Bounds from closed walks for the attractive Hubbard model on a two-dimensional net with four-rings, 8-rings and four sites per cell at n = 1

Spin-½ electrons move on an infinite two-dimensional lattice with sites A, B, C and D in each cell. Each cell's bonds, with the far end's cell offset in brackets, are of five types:
  α: A–B
  β: A–D, B–C
  γ: C–D
  δ: B–D(0,1), C–A(0,1)
  ζ: D–C(1,1)
Coordination numbers are 3 for A and B, and 4 for C and D.

  H = −Σ_bonds t T_ij + Σ_sites U d_i,

with T_ij = Σ_σ (c†_iσ c_jσ + h.c.), n_i = n_i↑ + n_i↓ and d_i = n_i↑ n_i↓. Here t = 1 and U = −8. There is n = 1 electron per site, and e is the ground-state energy per site. What do closed walks prove about e and ⟨d⟩?

Bounds are rounded outwards (lower ones down, upper ones up). Gaps come from the printed bounds, as does the percentage after “at least”, which is rounded down.

The Langer–Mattis bound. The lattice is bipartite, so averaging over particle–hole conjugation makes every ⟨n_iσ⟩ = ½. Then b_iσ = (2n_i,−σ − 1)c_iσ has {b, b†} = 1 and ⟨{c, b†}⟩ = 0, so c and b obey Pauli's principle as two orbitals would. Since d = (c†b + b†c)/4 + n_σ/2, H is quadratic in them apart from U/4 per site, and a level ε of the hopping matrix gives the block [[ε, −1], [−1, 0]] for each spin. Filling the negative levels gives
  e ≥ −2 − avg √(ε² + 4),
where avg is the mean over that matrix's spectrum. The Fermi sea in a staggered potential ±Δ, averaged over its sign, has ⟨d_i⟩ = ¼ + m_i², m_i being its staggered shift of ⟨n_i↑⟩. With |U|m² ≥ 2Δm − Δ²/|U|,
  e ≤ −2 + Δ²/8 − avg √(ε² + Δ²).

At wave vector k the levels solve ε⁴ − (7 + 2 cos(k₁ + k₂))ε² + (8 cos k₂ + 4 cos(k₁ + 2k₂))ε − 2 cos 2k₂ − 2 cos(k₁ + 3k₂) = 0. Let w count the walks of j steps to each site. Then Σw², averaged over the start, is M_2j = avg ε^2j.
  From A (and likewise B), by j:
    1: 1 on C(0,−1), B, D. Σw² = 3.
    2: 3 on A; 2 on B(0,−1), C; 1 on D(−1,−2), D(0,−1), D(0,1), C(1,1). Σw² = 21.
    3: 8 on D; 7 on C(0,−1); 6 on B; 3 on A(0,−1), A(0,1); 2 on D(−1,−1); 1 on B(−1,−3), A(−1,−2), C(−1,−2), B(0,−2), C(0,1), C(1,0), B(1,1), D(1,1), A(1,2), C(1,2). Σw² = 181.
    4: 21 on A; 19 on C; 18 on B(0,−1); 12 on D(0,−1); 11 on D(0,1), C(1,1); 10 on D(−1,−2); 4 on 3 sites; 3 on 3 sites; 2 on 4 sites; 1 on 8 sites. Σw² = 1711.
    5: 69 on D; 61 on C(0,−1); 51 on B; 34 on A(0,−1), A(0,1); 28 on D(−1,−1); 18 on C(−1,−2), C(1,0); 17 on 5 sites; 16 on A(−1,−2), A(1,2); 13 on B(−1,−3); 7 on D(−1,−3); 6 on B(−1,−1); 5 on D(0,−2), D(0,2); 3 on 4 sites; 2 on D(−2,−4), D(−2,−2); 1 on 13 sites. Σw² = 17145.
  From C (and likewise D), by j:
    1: 1 on D(−1,−1), B, D, A(0,1). Σw² = 4.
    2: 4 on C; 2 on A, D(0,1); 1 on B(−1,−2), A(−1,−1), C(−1,−1), B(0,−1), B(0,1), C(1,1). Σw² = 30.
    3: 8 on B, D; 7 on D(−1,−1), A(0,1); 3 on C(0,−1), C(0,1); 2 on C(−1,−2), B(−1,−1), C(1,2); 1 on D(−2,−2), A(−1,−2), A(−1,0), A(0,−1), D(0,2), B(1,1), D(1,1), A(1,2). Σw² = 264.
    4: 30 on C; 20 on D(0,1); 19 on A; 12 on B(0,−1); 11 on 4 sites; 10 on B(−1,−2); 6 on D(−1,−2), D(−1,0); 4 on 3 sites; 3 on B(1,2); 2 on 3 sites; 1 on 10 sites. Σw² = 2540.
    5: 72 on D; 69 on B; 62 on D(−1,−1); 61 on A(0,1); 41 on C(0,−1), C(0,1); 29 on C(−1,−2), C(1,2); 28 on B(−1,−1); 18 on A(−1,0), A(1,2); 17 on 4 sites; 15 on D(1,1); 14 on D(−2,−2); 7 on 3 sites; 6 on D(1,3); 5 on B(0,−2), B(0,2); 4 on C(−2,−3), C(2,3); 3 on A(−2,−3), B(1,3); 2 on 4 sites; 1 on 10 sites. Σw² = 25872.
Carried on to j = 6, this gives M_2 = (2 × 3 + 2 × 4)/4 = 3.5, M_4 = (2 × 21 + 2 × 30)/4 = 25.5, M_6 = (2 × 181 + 2 × 264)/4 = 222.5, M_8 = (2 × 1711 + 2 × 2540)/4 = 2125.5, M_10 = 21508.5 and M_12 = 226480.5.

In x = ε², the square root has negative even derivatives and positive odd ones. So Gauss's quadrature overestimates its mean, and Radau's, with an extra node at x = 0, underestimates it.
  One Gauss node, at M_2: e ≥ −2 − √(3.5 + 4) ≥ −4.7387.
  One Radau node, at M_4/M_2 = 51/7 with weight M_2²/M_4 = 49/102, and Δ = 3.6: −2 + 1.62 − (53/102) × 3.6 − (49/102)√(51/7 + 12.96) gives e ≤ −4.4121.
More nodes are zeros of the orthogonal polynomials P_(j+1) = εP_j − a_j P_(j−1), with a_j = 3.5, 53/14, 1028/371, 50162/13621, ≈3.2052, ≈2.9270. Numbers marked ≈ are rounded from exact fractions, which the later steps use. An equation with ≈ has rounded coefficients, and the nodes solve the exact one. Each sum is of weight × square root, and its bound is certified from unrounded values.
  Gauss, to M_6: 53x² − 533x + 514 = 0 at 1.08043 and 8.97618; 0.69356 × 2.25398 + 0.30644 × 3.60225 ≈ 2.66714, so e ≥ −4.6672.
  Radau, to M_8, Δ = 3.6: 257x² − 3531x + 9388 = 0 at 3.60424 and 10.13506; 0.38166 × 3.60000 + 0.42367 × 4.06992 + 0.19467 × 4.80573 ≈ 4.03381, so e ≤ −4.4138.
  Gauss, to M_10: 3583x³ − 60712x² + 246375x − 111374 = 0 at 0.51556, 5.53396 and 10.89494; 0.54314 × 2.12498 + 0.32783 × 3.08771 + 0.12903 × 3.85940 ≈ 2.66438, so e ≥ −4.6644.
  Radau, to M_12, Δ = 3.6: x³ − 19.872x² + 108.98x − 138.01 ≈ 0 at 1.80847, 6.73871 and 11.32433; 0.29569 × 3.60000 + 0.34159 × 3.84298 + 0.26720 × 4.43832 + 0.09552 × 4.92791 ≈ 4.03384, so e ≤ −4.4138.
Walks of 16, 24 or 32 steps give −4.6643 ≤ e ≤ −4.4138, in <0.1 s. By Radau's rule the lower formula is at most −4.6642.

Anderson's bound instead spreads one cell of H − μN over equivalent terms of an operator h on the sites B00 A01 B01 C01 D01 C12, numbered from 1, and takes its lowest level over all particle numbers. Sites are named by position, so B10 is site B of cell (1,0). The best weights, at μ = −4, round to
  h = −T_23 − 1.58 T_25 − 0.42 T_34 − T_45 − 2 T_15 − T_56 − 5.38 d_1 − 6.53 d_2 − 4.09 d_3 + 0.04 d_4 − 16.08 d_5 + 0.04 d_6 + 2.69 n_1 + 3.27 n_2 + 2.04 n_3 − 0.02 n_4 + 8.04 n_5 − 0.02 n_6.
With 0, 1, 2, … electrons the lowest levels are about 0.00, −0.41, −2.26, −2.33, −2.868, −2.867, −2.865, −2.862, −2.861, −2.33, −2.26, −0.41, 0.00. The proved minimum gives e ≥ [−2.8678 − 4 × 4]/4 ≥ −4.7170. A separate certificate, not shown, has less rounded coefficients, and its own minimum over all particle numbers gives −4.7162.
Below, U varies, and the best bounds' gap is relative to U/2 minus the upper bound.
U | Langer–Mattis | cluster | upper bound | gap
−2 | −2.1796 | −2.4641 | −2.0572 | 12%
−4 | −2.9485 | −3.1304 | −2.7237 | 31%
−8 | −4.6643 | −4.7162 | −4.4138 | 61%
−16 | −8.3978 | −8.3821 | −8.2155 | 77%
−32 | −16.2130 | −16.1917 | −16.1089 | 76%
The cluster is better at U = −16 and −32. At large |U| the two formulas tend to U/2 − 7/|U| and U/2 − 3.5/|U|.

At U = −8, a matrix-product state of bond dimension 120 on independent strips improves the upper bound to −4.4409, so at least 10% of the gap between the two 32-step bounds lies on the upper side. Thus −4.6643 ≤ e ≤ −4.4409. The lower bound comes from walks of 32 steps, by a separate certificate that is not shown. Since e is concave in U with slope ⟨d⟩, the chord to U = −2 gives ⟨d⟩ ≥ (−2.1796 + 4.4409)/6 ≥ 0.376, and that to U = −32 gives ⟨d⟩ ≤ (−4.4409 + 16.1917)/24 ≤ 0.490. Uncertified, the lower formula's slope is 0.448, and the best trial state has 0.455.